Carrying a lower bound's operators from one geometry to the next: 5 electrons in 5 orbitals of H₃C···H···N=CH₂ with H1 1.09 Å from C2 and 2.31 Å from N

The reacting complex H₃C···H···N=CH₂, with H1 1.09 Å from C2 and 2.31 Å from N, in a straight line. Bond lengths in Å: N–C7 1.25. We keep 5 electrons in 5 localized ROHF/6-31G* orbitals of the doublet, and freeze the other 20. Filled in the mean field: 1 = σ(N–C7), 2 = σ(H1–C2). Half filled: 3 = p(N). Empty: 4 = σ*(H1–C2), 5 = σ*(N–C7).

Let a_p and b_p remove an up and a down electron from orbital p, and E_pq = a_p†a_q + b_p†b_q. Then H = Σ h_pq E_pq + ½ Σ (pq|rs) (E_pq E_rs − δ_qr E_ps) is defined by these rounded integrals, with h_pq = h_qp and (pq|rs) = (qp|rs) = (rs|pq). Any others are set to zero. That can drop small repulsion integrals. With that and the rounding, this H is only a model of the active space. Energies are in millihartree.
h11 = −2868, h22 = −1885, h33 = −1983, h44 = −1023, h55 = −1317, h12 = −8, h13 = 22, h14 = 1, h15 = −190, h23 = 24, h24 = −102, h25 = −2, h34 = −33, h45 = 15
(11|11) = 855, (11|22) = 181, (11|33) = 585, (11|44) = 191, (11|55) = 738, (22|22) = 687, (22|33) = 203, (22|44) = 634, (22|55) = 178, (33|33) = 634, (33|44) = 216, (33|55) = 551, (44|44) = 636, (44|55) = 187, (55|55) = 698
(13|13) = 57, (15|15) = 158, (23|23) = 3, (24|24) = 155, (34|34) = 6, (35|35) = 31
(11|12) = 2, (11|13) = 2, (11|14) = 3, (11|15) = 58, (11|23) = −16, (11|24) = 28, (11|25) = −2, (11|34) = 35, (11|35) = 2, (11|45) = 6, (22|12) = −2, (22|13) = −12, (22|14) = −3, (22|15) = 12, (22|23) = 25, (22|24) = 10, (22|25) = 7, (22|34) = −20, (33|14) = 2, (33|15) = 125, (33|23) = −19, (33|24) = 34, (33|34) = 37, (33|35) = 3, (33|45) = 6, (44|13) = −13, (44|14) = −3, (44|15) = 16, (44|23) = 20, (44|24) = 24, (44|25) = 6, (44|34) = −20, (44|35) = −2, (55|13) = 2, (55|14) = 3, (55|15) = 41, (55|23) = −15, (55|24) = 27, (55|25) = −2, (55|34) = 33, (55|35) = 2, (55|45) = 7
(13|14) = 6, (13|24) = −4, (13|35) = 36, (13|45) = 4, (14|35) = 4, (15|23) = −4, (15|24) = 4, (15|34) = 12, (15|35) = 2, (15|45) = 2, (23|24) = −9, (23|34) = −2, (24|34) = 6, (24|45) = 2, (35|45) = 4

E₀ is the lowest energy of this finite-basis H for 5 electrons with total spin 1/2. ⟨H⟩ is linear in the moments γ_pq = ⟨E_pq⟩ and Γ(pq|rs) = ⟨E_pq E_rs⟩ − δ_qr γ_ps, the spin-free one- and two-electron reduced density matrices (RDMs). As H is real, we can take the state to be real, with γ_pq = γ_qp and Γ(pq|rs) = Γ(rs|pq) = Γ(qp|sr). Minimizing ⟨H⟩ over all values of the moments that meet a chosen set of necessary conditions is a semidefinite program, and gives a lower bound (the variational 2-RDM method, or bootstrap).

Our operators are the excitations E_pq, the triplet excitations M_pq = √6 b_p†a_q, the singlet pairs S_pq = b_q a_p + b_p a_q, the triplet pairs T_pq = √6 a_q a_p, the hole pairs S† and T†, and c_p = √2 a_p and c†. The square roots only clear fractions. Averaging a state over all directions of its spin leaves γ and Γ unchanged, so we always do so, for trial states too. Then γ and Γ determine the averages of our operators' products. Normal ordering gives
⟨E_pq†E_rs⟩ = δ_pr γ_qs + Γ(qp|rs)
⟨M_pq†M_rs⟩ = 3δ_pr γ_qs − Γ(qp|rs) − 2Γ(qs|rp)
⟨S_pq†S_rs⟩ = Γ(pr|qs) + Γ(ps|qr)
⟨T_pq†T_rs⟩ = Γ(pr|qs) − Γ(ps|qr)
For holes, add 2δ_pq w_rs + 2δ_rs w_pq − δ_ps w_rq − δ_rq w_ps to each Γ(pq|rs), where w = δ − γ.

The N-representability conditions that we impose are:
- Sum rules, two for the number of electrons and one for the total spin: Σ γ_pp = 5, Σ_r Γ(pq|rr) = 4γ_pq and Σ Γ(pq|qp) = −4.
- Box bounds: 0 ≤ γ_pp ≤ 2, 0 ≤ Γ(pp|qq) ≤ 4, and any other γ is within ±1 and Γ within ±2.
- ⟨A†A⟩ ≥ 0 for each single operator A above.
- The square O†O has ⟨O†O⟩ ≥ 0 for every real combination O of the operators in a chosen basis, so that their moment matrix ⟨A†B⟩ is positive semidefinite. It has a block for each type of operator, and the constant 1 counts as type E. Complete blocks give the P (S, T), Q (S†, T†) and G (E, M) conditions.

This H is small enough to diagonalize, so we do that first. To make a trial state, we take the main kets of the exact lowest state, and optimize and round their amplitudes. This trial state, which we don't normalize, gives an upper bound. In its kets, pq creates the singlet pair a_p†b_q† + a_q†b_p†, pp creates a_p†b_p†, and a lone p creates a_p†.
ψ = 200|11 22 3⟩ − 18|11 44 3⟩ − 11|22 55 3⟩ + 6|22 35 1⟩ + 3|15 22 3⟩ − 2|11 33 4⟩ − |15 22 4⟩ + |44 55 3⟩
Its energy is U ≈ −7731.073, and its correlation energy, counted from its first ket, is 24. The orbitals hold 1.99, 1.98, 1.00, 0.02 and 0.01 electrons. By the gap we mean U minus the lower bound, and by a gain or loss a rise or fall of the lower bound. We also solve with complete blocks beforehand, and use that bound and E₀ to judge our progress and decide when to stop.

We start from 25 operators, and add 22 by a quick search that, after each solve, takes the candidate with the highest estimated gain per operator. That gives this basis:
Complete blocks: S, T
Block E: E15, E22, E33
Block M: M12, M13, M22, M23, M24, M25
Block S†: S11†, S13†, S14†, S15†, S25†, S33†, S35†, S55†
Block T†: T13†, T14†, T23†, T25†, T35†
The bound is then −7766.6.

At each step we look for single operators or small groups that would rule out the current minimizer, and shortlist them, mainly by cheap estimates that use ψ. We try each candidate by solving again, and keep the one that raises the bound most per operator. Those that we show or work through are picked afterwards: the winner, and a sample that favours large gains and violations. Choices are made before rounding, and ties or very near ties are broken arbitrarily. Gains, losses and computed bounds follow from the rounded gaps, so a very small gain or loss shows as zero. Moments, matrix entries, weights and other diagnostics are each rounded from unrounded values, so they can disagree in the last digits, or show as zero when small. Numbers are computed in floating point unless they are called proved. Proved bounds are rounded outwards, and the windows between them come from the printed numbers, as do percentages. By the minimizer we mean the optimal moments, taken near their analytic centre if they aren't unique.

The dual solution is a certificate: it writes ⟨H⟩ as the bound plus nonnegative terms, such as weighted squares. A term's slack is its value in ψ, so the slacks add up to the gap and show where the bound, or ψ, falls short. In a tight certificate, an operator's square can therefore have a large weight only if the operator nearly annihilates ψ. A certificate's split into squares isn't unique, so squares that we quote in different places can come from different splits. If a square averages to −v at the minimizer, forcing it up to zero should raise the bound by about kv²/2, where k is its stiffness. A new operator often gains more than that, since it allows other squares too. One extra solve gives the stiffness of every square: 1/k = gᵀ(∇²Φ)⁻¹g, where g is the gradient of that average with respect to the independent moments, and Φ = −μ Σ log det is the interior-point solver's barrier, summed over the blocks and scalar inequalities, at the central path's point with μ = gap/200. These estimates can be a poor guide, so we leave them out at steps where box bounds account for much of the gap, and out of a step's table, or its set of worked examples, if that has an estimate far above the gap.

Step 1. The gap is 35.5. We try 50 candidates, and show 9.
(a) The minimizer has Γ(33|44) = 0.08 (0.02 in ψ) and Γ(15|33) = −0.022 (0.000 in ψ; coefficient 250 in ⟨H⟩, counting every term with this moment). For A = E33, B = E15, C = E44 and D = E22,
⟨A†A⟩ = γ33 + Γ(33|33) = 1.012
⟨A†B⟩ = Γ(15|33) = −0.022, ⟨B†B⟩ = γ55 + Γ(15|51) = 0.03
⟨A†C⟩ = Γ(33|44) = 0.078, ⟨B†C⟩ = Γ(15|44) = 0.021, ⟨C†C⟩ = γ44 + Γ(44|44) = 0.12
⟨A†D⟩ = Γ(22|33) = 1.943, ⟨B†D⟩ = Γ(15|22) = 0.009, ⟨C†D⟩ = Γ(22|44) = 0.001, ⟨D†D⟩ = γ22 + Γ(22|22) = 3.83
So O = A + 0.7B − 0.6C − 0.5D has ⟨O†O⟩ = −0.063, against 0.0036 in ψ.
Adding E44 would give the enlarged matrix the lowest eigenvalue −0.032, whose eigenvector's square has stiffness 3200, which suggests a gain of 1.6. It gains 3.8.
(b) The minimizer has γ24 = −0.061 (0.00 in ψ; coefficient −204 in ⟨H⟩), Γ(24|24) = −0.33 (−0.18 in ψ; coefficient 155 in ⟨H⟩), γ22 = 1.94, γ44 = 0.058, Γ(22|22) = 1.89, Γ(22|24) = −0.004, Γ(22|44) = 0.001 and Γ(24|42) = 0.00. For O = M24 + 0.6 M22 − 0.2 M42,
⟨O†O⟩ = [3γ44 − 2Γ(22|44) − Γ(24|42)] + 0.36[3γ22 − 3Γ(22|22)] + 0.04[3γ22 − 2Γ(22|44) − Γ(24|42)] + 1.2[3γ24 − 3Γ(22|24)] + 1.2Γ(24|24) + 0.72Γ(22|24) = 0.172 + 0.054 + 0.233 − 0.205 − 0.396 − 0.003 = −0.145, against 0.073 in ψ.
Adding M42 would give eigenvalue −0.16 and stiffness 110, so we expect 1.4. It gains 2.9.
Gains from other candidates: E12, E21 and E31 → 1.1; E41 → 0.2; E43 → 0.8; E51 → 1.8; M21 → 1.1; M34 → 0.7; S22† → 1.8.
We keep E44, which counts the electrons in σ*(H1–C2). The sum E22 + E44 counts the electrons in σ(H1–C2) and σ*(H1–C2) together, and that number fluctuates much less than its parts: its variance is 0.00015 in ψ, against 0.032 for E44 alone. The new certificate has E44 in the square of E33 + 0.65 E15 − 0.58 E44 − 0.51 E22, with weight 85.

In tables, O combines the new operators, and perhaps some already in the basis, so that its square has a negative average at the minimizer.

Steps 2 to 15, showing only what we keep:
step | gap | add | O | ⟨O†O⟩ | in ψ | gain
2 | 31.7 | 1 | E22 + 0.9 E44 − 2 | −0.047 | 0.0005 | 9.3
3 | 22.38 | M42 | M24 + 0.6 M22 − 0.1 M42 | −0.076 | 0.0010 | 2.94
4 | 19.44 | M32 | M24 + 0.1 M32 − 0.1 M42 | −0.054 | 0.025 | 2.01
5 | 17.43 | E24 | E24 + 0.9 E33 − 0.5 E22 | −0.28 | 0.033 | 1.23
6 | 16.20 | E23 | E23 + 0.7 E33 − 0.7 | −0.015 | 0.0083 | 1.44
7 | 14.76 | E51 | E23 − 0.7 E15 − 0.1 E51 | −0.020 | 0.016 | 0.70
8 | 14.06 | E43 | E15 + 0.2 E43 + 0.1 E51 | −0.031 | 0.040 | 1.96
9 | 12.10 | E42 | E15 + E24 + 0.2 E42 + 0.2 E51 | −0.071 | 0.066 | 1.41
10 | 10.69 | E31 | E24 − 0.2 E31 | −0.035 | 0.056 | 1.11
11 | 9.58 | E14 | E14 + 0.9 E33 − 0.4 E22 | −0.30 | 0.017 | 1.45
12 | 8.13 | S34† | S11† + 0.2 S34† + 0.1 S55† | −0.037 | 0.048 | 0.87
13 | 7.26 | E32 | E23 − 0.8 E14 + 0.07 E32 − 0.05 E43 | −0.0043 | 0.016 | 0.26
14 | 7.00 | E34 | E14 + 0.9 E34 − 0.1 E32 | −0.012 | 0.017 | 0.19
15 | 6.81 | S45† | S13† + 0.1 S35† + 0.04 S45† | −0.0026 | 0.0084 | 0.25

Step 16. The gap is 6.56. We try 42 candidates, and show 5.
The off-diagonal moments that lower the minimizer's energy most, relative to ψ, are Γ(15|15) = −0.144 (−0.110 in ψ; coefficient 158 in ⟨H⟩), Γ(13|35) = −0.12 (−0.05 in ψ; coefficient 72 in ⟨H⟩) and γ24 = 0.004 (0.000 in ψ; coefficient −204 in ⟨H⟩).
Gains from some candidates: E45 → 0.01; M21 → 0.00; M33 → 0.13; S22† → 0.03; T15† → 0.01.
A larger group can help where its members can't. So when progress is slow, we may also add many of a block's operators at once, and repeatedly drop those that the certificate needs least. Of the groups along the way that are small enough for one step (never over 14) and keep over 15% of the gain that the pruning starts with, we take the one that gains most per operator. Blocks that are hardly violated or lack fewer than four operators are left out. A dash means that the operators added gain too little to be worth pruning, or that pruning left no such group.
block | lowest eigenvalue if complete | missing operators | gain from all | group left by pruning | its gain | per operator
E | −0.22 | 12 | 0.37 | E12, E25, E35, E45 | 0.26 | 0.065
M | −0.63 | 17 | 4.43 | M15, M33, M51 | 3.86 | 1.29
S† | −0.42 | 5 | 0.17 | – | – | –
T† | −0.048 | 5 | 0.07 | – | – | –
We keep M15, M33 and M51.

With 18 operators added, the gap is 2.695. We stop here, and accept this gap against the 1.923 that complete blocks would leave. We try removing each operator in turn, and drop S23, T13, T23, T25† and T35†, which add little. The gap is then 2.754.

The sum-of-squares certificate for the conditions that we chose, rounded to rational numbers and verified in exact arithmetic, proves E₀ ≥ −7733.828. These are some of its main squares:
weight | operator | slack
591 | E44 + 0.99 E22 + 0.22 E33 − 2.21 + … | 0.07
383 | E24 + 0.09 E42 + 0.04 E34 − 0.03 E23 + … | 0.14
354 | M15 − 0.06 M51 − 0.04 M33 + … | 0.23
155 | M24 − 0.09 M42 + 0.06 M22 + … | 0.03
The sum E22 + E44 counts the electrons in σ(H1–C2) and σ*(H1–C2) together, and that number fluctuates much less than its parts: its variance is 0.00015 in ψ, against 0.032 for E22 alone.
To see why E24 and E42 go together, note that E24|11 44 3⟩ = E42|11 22 3⟩. These kets have amplitudes −18 and 200 in ψ, so they cancel in E24 + 0.09 E42. Its square averages to 0.00012 in ψ, against 0.016 for E24 alone.
Note that M15|22 55 3⟩ = −M51|11 22 3⟩. These kets have amplitudes −11 and 200 in ψ, so they cancel in M15 − 0.055 M51. Its square averages to 0.0027 in ψ, against 0.021 for M15 alone.

With the trial state, we have proved −7733.828 ≤ E₀ ≤ −7731.073, a window of 2.755, or 11% of ψ's correlation energy. Our earlier diagonalization gave E₀ ≈ −7731.290, so the lower bound is off by 2.538 and the upper by 0.217.

The next geometry: 5 electrons in 5 orbitals of H₃C···H···N=CH₂ with H1 1.20 Å from C2 and 1.42 Å from N. We number each geometry's orbitals to match the last as well as we can, by their names, integrals and mean-field density, and carry each operator over by those numbers. H now has these integrals:
h11 = −3012, h22 = −2088, h33 = −2106, h44 = −1265, h55 = −1452, h12 = −51, h13 = 50, h14 = 23, h15 = −216, h23 = 177, h24 = −150, h25 = −3, h34 = −118, h35 = 3, h45 = 20
(11|11) = 854, (11|22) = 267, (11|33) = 555, (11|44) = 299, (11|55) = 738, (22|22) = 627, (22|33) = 335, (22|44) = 606, (22|55) = 258, (33|33) = 575, (33|44) = 369, (33|55) = 524, (44|44) = 637, (44|55) = 289, (55|55) = 701
(13|13) = 53, (14|14) = 5, (15|15) = 158, (23|23) = 53, (24|24) = 143, (34|34) = 47, (35|35) = 30, (45|45) = 5
(11|12) = 4, (11|14) = −4, (11|15) = 57, (11|23) = −88, (11|24) = 27, (11|34) = 96, (11|45) = 9, (22|13) = −25, (22|14) = −6, (22|15) = 30, (22|23) = 68, (22|24) = 43, (22|25) = 9, (22|34) = −46, (22|45) = −4, (33|12) = 4, (33|13) = −6, (33|14) = −5, (33|15) = 117, (33|23) = −80, (33|24) = 28, (33|34) = 85, (33|35) = 6, (33|45) = 10, (44|13) = −27, (44|14) = −7, (44|15) = 45, (44|23) = 44, (44|24) = 66, (44|25) = 8, (44|34) = −34, (55|13) = 7, (55|15) = 41, (55|23) = −82, (55|24) = 26, (55|34) = 90, (55|35) = 4, (55|45) = 12
(12|13) = −11, (12|35) = −7, (13|14) = 15, (13|24) = −7, (13|25) = −7, (13|35) = 33, (13|45) = 11, (14|35) = 10, (14|45) = 4, (15|23) = −25, (15|34) = 33, (15|35) = 8, (15|45) = 4, (23|24) = −33, (23|34) = −43, (23|45) = −4, (24|34) = 26, (25|35) = −6, (34|45) = 4, (35|45) = 10

As before, we first diagonalize H, solve with complete blocks, and make a trial state:
ψ = 200|11 22 3⟩ − 16|11 44 3⟩ − 11|11 34 2⟩ − 11|22 55 3⟩ − 5|11 33 4⟩ + 5|22 35 1⟩ − 4|11 24 3⟩ + 4|11 33 2⟩ + 4|11 44 2⟩ + 2|15 22 3⟩ − 2|15 22 4⟩ − 2|15 33 2⟩ − 2|22 33 1⟩ + |22 33 4⟩ + |44 55 3⟩
Its energy is U ≈ −8110.257, and its correlation energy, counted from its first ket, is 27. The orbitals hold 1.99, 1.98, 1.00, 0.02 and 0.01 electrons.

With the same 60 operators, the bound is −8205.1 and the gap is 94.8. This is what removing some of them would lose, for the last H and for this one:
operator | loss before | loss now
E15 | 23.99 | 17.5
E42 | 2.12 | 5.4
M51 | 4.76 | 1.9
S25 | 8.57 | 2.2
S35† | 0.32 | 0.6
T12 | 0.186 | 0.0
T14 | 0.077 | 0.1
T45 | 20.64 | 40.2

Step 1. The gap is 94.8. We try 46 candidates, and show 6.
Slack in each block or other part of the certificate, leaving out any that rounds to zero: box bounds 82, single operators 1, E 4, M 2, S 3, S† 2, T 1.
Terms with most slack, taking at most one from each block: 22(2 − Γ(12|13)) has 44; 12(2 − Γ(25|35)) has 24; 7.0(2 − Γ(13|52)) has 14.
Off the diagonal, the energy is lowered most by Γ(12|13) = 2 (0.00 in ψ; coefficient −22 in ⟨H⟩), Γ(13|52) = 2 (0.00 in ψ; coefficient −14 in ⟨H⟩) and Γ(25|35) = 2 (0.00 in ψ; coefficient −12 in ⟨H⟩).
add | O | ⟨O†O⟩ | in ψ | gain
E12 | E12 − 0.8 E31 | −2.6 | 0.65 | 43.1
E13, E25 | E13 − E25 | −4.0 | <0.01 | 14.6
M21 | M13 + M21 | −12 | 0.1 | 44.5
S23 | S55 − 0.9 S23 | −6.4 | 0.82 | 65.3
S23† | S11† − S23† | −8.0 | 0.03 | 81.8
T23 | T15 + 0.6 T23 | −2.5 | 1.1 | 14.1
We keep S23†, which puts a singlet pair into σ(H1–C2) and p(N). Note that S23†|11 34 2⟩ = −S34†|11 22 3⟩ and S23†|11 24 3⟩ = −S34†|11 22 3⟩. In ψ, |11 34 2⟩, |11 24 3⟩ and |11 22 3⟩ have amplitudes −11, −4 and 200, so they cancel in S23† − 0.075 S34†. Its square averages to 0.0057 in ψ, against 0.012 for S23† alone. The new certificate has S23† in the square of S23† − 0.8 S33† − 0.28 S14† − 0.12 S11† − 0.06 S34† + …, with weight 46, and its cross terms with S23† supply all of the coefficient −22 of Γ(12|13) in ⟨H⟩.

Step 2. The gap is 13.01. We try 38 candidates.
As a check, we then solve for each operator not yet in block E, with these gains: E11 → 0.04; E12 → 0.13; E13 → 0.11; E21 → 0.08; E25 → 0.25; E35 → 0.10; E41 → 0.51; E45 → 0.07; E52 → 0.03; E53 → 0.12; E54 → 0.10; E55 → 0.04.
And for each not yet in block M: M11 → 0.59; M14 → 0.02; M21 → 0.52; M31 → 0.03; M34 → 1.24; M35 → 0.09; M41 → 0.05; M43 → 0.99; M44 → 0.19; M45 → 0.02; M52 → 0.01; M53 → 0.36; M54 → 0.06; M55 → 0.12.
And for each not yet in block S: S23 → 1.50.
And for each not yet in block S†: S12† → 0.60; S22† → 2.94; S24† → 0.46; S44† → 0.76.
And for each not yet in block T: T13 → 0.07; T23 → 0.12.
And for each not yet in block T†: T12† → 0.04; T15† → 0.01; T24† → 0.00; T25† → 0.00; T34† → 0.00; T35† → 0.00; T45† → 0.00.
The best of these is also the best of our candidates. We keep S22†, which puts a singlet pair into σ(H1–C2). Since S22† puts an electron into the nearly full σ(H1–C2), it nearly annihilates ψ, and its square averages to only 0.028 there. The new certificate has S22† in the square of S33† + 0.34 S22† + 0.22 S23† + 0.21 S13† + …, with weight 27, and its cross terms with S22† supply 36 of the coefficient 53 of Γ(23|23) in ⟨H⟩.

Step 3. The gap is 10.07. We try 39 candidates, and show 6.
add | lowest eigenvector of the enlarged matrix | eigenvalue −v | eigenvector's square in ψ | k | kv²/2 | gain
E12 | 0.7 E12 − 0.5 E14 + 0.5 E15 + 0.03 E51 + … | −0.062 | 0.0044 | 15 | 0.03 | 0.14
E21 | 0.7 E14 + 0.6 E21 + 0.1 E15 + 0.1 E34 + … | −0.012 | 0.0077 | 290 | 0.02 | 0.12
E54 | 0.6 E54 + 0.5 E34 + 0.4 E33 − 0.3 E24 + … | −0.0080 | 0.0079 | 4400 | 0.14 | 0.22
M34 | 0.8 M24 + 0.5 M34 − 0.3 M22 + 0.2 M15 + … | −0.012 | 0.012 | 3400 | 0.24 | 0.76
S23 | 0.8 S55 + 0.4 S34 − 0.3 S44 − 0.2 S23 + … | −0.049 | 0.033 | 370 | 0.44 | 1.18
S44† | 0.6 S11† + 0.6 S22† + 0.4 S23† + 0.09 S44† + … | −0.026 | 0.010 | 1400 | 0.47 | 0.86
We keep S23, which takes a singlet pair from σ(H1–C2) and p(N).

With 3 operators added, the gap is 8.89. We stop here, and accept this gap against the 4.41 that complete blocks would leave. We try removing each operator in turn, and drop E14, M23, T13†, T14† and T23†, which add little. The gap is then 9.14.

The sum-of-squares certificate for the conditions that we chose, rounded to rational numbers and verified in exact arithmetic, proves E₀ ≥ −8119.40. These are some of its main squares:
weight | operator | slack
441 | E22 + 0.96 E44 + 0.32 E23 − 2.29 + … | 0.2
195 | E24 + 0.39 E34 − 0.17 E23 − 0.13 + … | 0.6
181 | M15 − 0.07 M24 − 0.06 M51 − 0.05 M33 + … | 0.6
178 | M24 − 0.11 M22 − 0.09 M42 + 0.06 M33 + … | 0.5
The sum E22 + E44 counts the electrons in σ(H1–C2) and σ*(H1–C2) together, and that number fluctuates much less than its parts: its variance is 0.0018 in ψ, against 0.033 for E22 alone.

With the trial state, we have proved −8119.40 ≤ E₀ ≤ −8110.25, a window of 9.15, or 34% of ψ's correlation energy. Our earlier diagonalization gave E₀ ≈ −8110.79, so the lower bound is off by 8.61 and the upper by 0.54.

The next geometry: 5 electrons in 5 orbitals of H₃C···H···N=CH₂ with H1 1.31 Å from C2 and 1.25 Å from N. The orbitals are now 1 = σ(N–C7), 2 = σ(C2–H1–N), 3 = sp(C2) + p(N), 4 = σ*(C2–H1–N), 5 = σ*(N–C7). H now has these integrals:
h11 = −3051, h22 = −2197, h33 = −2008, h44 = −1361, h55 = −1486, h12 = −96, h13 = 57, h14 = −41, h15 = −229, h23 = 288, h24 = 108, h25 = −5, h34 = 212, h35 = 6, h45 = −22
(11|11) = 853, (11|22) = 330, (11|33) = 478, (11|44) = 349, (11|55) = 738, (22|22) = 560, (22|33) = 418, (22|44) = 573, (22|55) = 314, (33|33) = 474, (33|44) = 438, (33|55) = 453, (44|44) = 625, (44|55) = 337, (55|55) = 701
(12|12) = 10, (13|13) = 42, (14|14) = 9, (15|15) = 158, (23|23) = 118, (24|24) = 125, (34|34) = 86, (35|35) = 24, (45|45) = 9
(11|13) = 8, (11|14) = 9, (11|15) = 58, (11|23) = −139, (11|34) = −125, (11|45) = −9, (22|12) = 10, (22|13) = −30, (22|14) = 11, (22|15) = 48, (22|23) = 38, (22|24) = −75, (22|34) = 19, (33|12) = 9, (33|13) = −12, (33|14) = 8, (33|15) = 94, (33|23) = −68, (33|24) = 9, (33|34) = −64, (33|45) = −8, (44|12) = 10, (44|13) = −30, (44|14) = 12, (44|15) = 62, (44|23) = 23, (44|24) = −88, (44|34) = 11, (55|13) = 12, (55|15) = 41, (55|23) = −129, (55|34) = −117, (55|45) = −15
(12|13) = −20, (12|14) = 9, (12|23) = −8, (12|35) = −12, (13|14) = −18, (13|25) = −12, (13|35) = 25, (13|45) = −14, (14|35) = −12, (15|23) = −41, (15|24) = 9, (15|34) = −42, (15|35) = 11, (23|24) = 19, (23|34) = 90, (24|34) = 18, (25|35) = −11, (35|45) = −12

As before, we first diagonalize H, solve with complete blocks, and make a trial state:
ψ = 200|11 22 3⟩ − 19|11 23 4⟩ − 14|11 44 3⟩ − 11|22 55 3⟩ − 8|11 24 3⟩ + 6|11 33 2⟩ + 3|11 22 4⟩ + 3|11 33 4⟩ + 3|15 22 4⟩ + 3|22 35 1⟩ + 2|11 44 2⟩ + 2|12 33 5⟩ − 2|15 33 2⟩ + |14 22 5⟩ − |15 24 3⟩ + |23 55 4⟩
Its energy is U ≈ −8192.880, and its correlation energy, counted from its first ket, is 34. The orbitals hold 1.99, 1.97, 1.00, 0.02 and 0.01 electrons, each rounded separately.

With the same 58 operators, the bound is −8213.68 and the gap is 20.80. This is what removing some of them would lose, for the last H and for this one:
operator | loss before | loss now
M24 | 20.76 | 5.81
M42 | 3.93 | 5.11
M51 | 2.27 | 1.79
S13 | 2.00 | 2.76
S33† | 15.86 | 20.4
S45† | 0.59 | 0.51

Step 1. The gap is 20.80. We try 39 candidates, and show 9.
Slack by part: single operators 0.2, E 2.6, M 6.1, S 7.9, S† 2.7, T 1.3.
(a) The minimizer has Γ(11|12) = 0.39 (0.00 in ψ; coefficient 0 in ⟨H⟩), γ11 = 1.98, γ12 = 0.02, γ22 = 1.97, Γ(11|11) = 1.98, Γ(11|22) = 3.91 and Γ(12|21) = −1.96. For O = S11† − S12†,
⟨O†O⟩ = [4 − 4γ11 + 2Γ(11|11)] + [2 − γ11 − γ22 + Γ(11|22) + Γ(12|21)] − 2[2Γ(11|12) − 2γ12] = 0.04 + 0.00 − 1.48 = −1.44, against 0.01 in ψ.
Adding S12† would give eigenvalue −0.78 and stiffness 39, so we expect 12. It gains 10.18.
(b) For O = M11 + M12,
⟨O†O⟩ = [3γ11 − 3Γ(11|11)] + [3γ22 − 2Γ(11|22) − Γ(12|21)] + 2[3γ12 − 3Γ(11|12)] = 0.00 + 0.05 − 2.22 = −2.17, against 0.03 in ψ.
Adding M11 would give eigenvalue −1.2 and stiffness 18, so we expect 13. It gains 8.66.
(c) The minimizer has Γ(13|32) = 0.32 (0.00 in ψ; coefficient 0 in ⟨H⟩) and Γ(12|33) = −0.31 (0.00 in ψ; coefficient 18 in ⟨H⟩). For A = T13† and B = T23†,
⟨A†A⟩ = 6 − 3γ11 − 3γ33 + Γ(11|33) − Γ(13|31) = 0.03
⟨A†B⟩ = −3γ12 + Γ(12|33) − Γ(13|32) = −0.68, ⟨B†B⟩ = 6 − 3γ22 − 3γ33 + Γ(22|33) − Γ(23|32) = 0.03
So O = A + B has ⟨O†O⟩ = −1.3, against 0.03 in ψ.
Adding T13† and T23† would give eigenvalue −0.65 and stiffness 40, so we expect 8.5. They gain 4.17.
Gains from other candidates: E11 and E21 → 5.54; E13 → 3.95; E21 → 5.29; M14 → 3.23; M34 → 0.50; S24† → 1.53.
We keep S12†, which puts a singlet pair into σ(N–C7) and σ(C2–H1–N). Note that S12†|12 33 5⟩ = 2 S35†|11 22 3⟩ and S12†|15 33 2⟩ = −S35†|11 22 3⟩. In ψ, |12 33 5⟩, |15 33 2⟩ and |11 22 3⟩ have amplitudes 2, −2 and 200, so they cancel in S12† − 0.03 S35†. Its square averages to 0.00010 in ψ, against 0.0010 for S12† alone. The new certificate has S12† in the square of S12† − 0.18 S13† + 0.09 S14† − 0.06 S35† + …, with weight 96, and its cross terms with S12† supply 17 of the coefficient 18 of Γ(12|41) in ⟨H⟩.

With 1 operator added, the gap is 10.62. We stop here, and accept this gap against the 4.95 that complete blocks would leave. We try removing each operator in turn, and drop M12, M22, M25 and T12, which add little. The gap is then 10.86.

The sum-of-squares certificate for the conditions that we chose, rounded to rational numbers and verified in exact arithmetic, proves E₀ ≥ −8203.75. These are some of its main squares:
weight | operator | slack
391 | E15 + 0.12 E33 + 0.1 E44 − 0.24 + … | 0.7
325 | E22 + 0.93 E44 + 0.5 E23 − 2.46 + … | 0.5
183 | M24 − 0.09 M33 − 0.09 M42 + 0.04 M15 + … | 0.9
100 | E23 + 0.96 E34 + 0.59 E24 + 0.17 E43 + … | 0.7

With the trial state, we have proved −8203.75 ≤ E₀ ≤ −8192.88, a window of 10.87, or 32% of ψ's correlation energy. Our earlier diagonalization gave E₀ ≈ −8193.57, so the lower bound is off by 10.18 and the upper by 0.69.

Here is a summary, with the gap that each H has if we give it the final basis, or complete blocks:
H1–C2 minus H1–N in Å | gap at first | added | dropped | kept | gap then | with the final basis | with complete blocks
−1.22 | 35.5 | 18 | 5 | 60 | 2.754 | 12.36 | 1.923
−0.22 | 94.8 | 3 | 5 | 58 | 9.14 | 8.88 | 4.41
0.06 | 20.80 | 1 | 4 | 55 | 10.86 | 10.86 | 4.95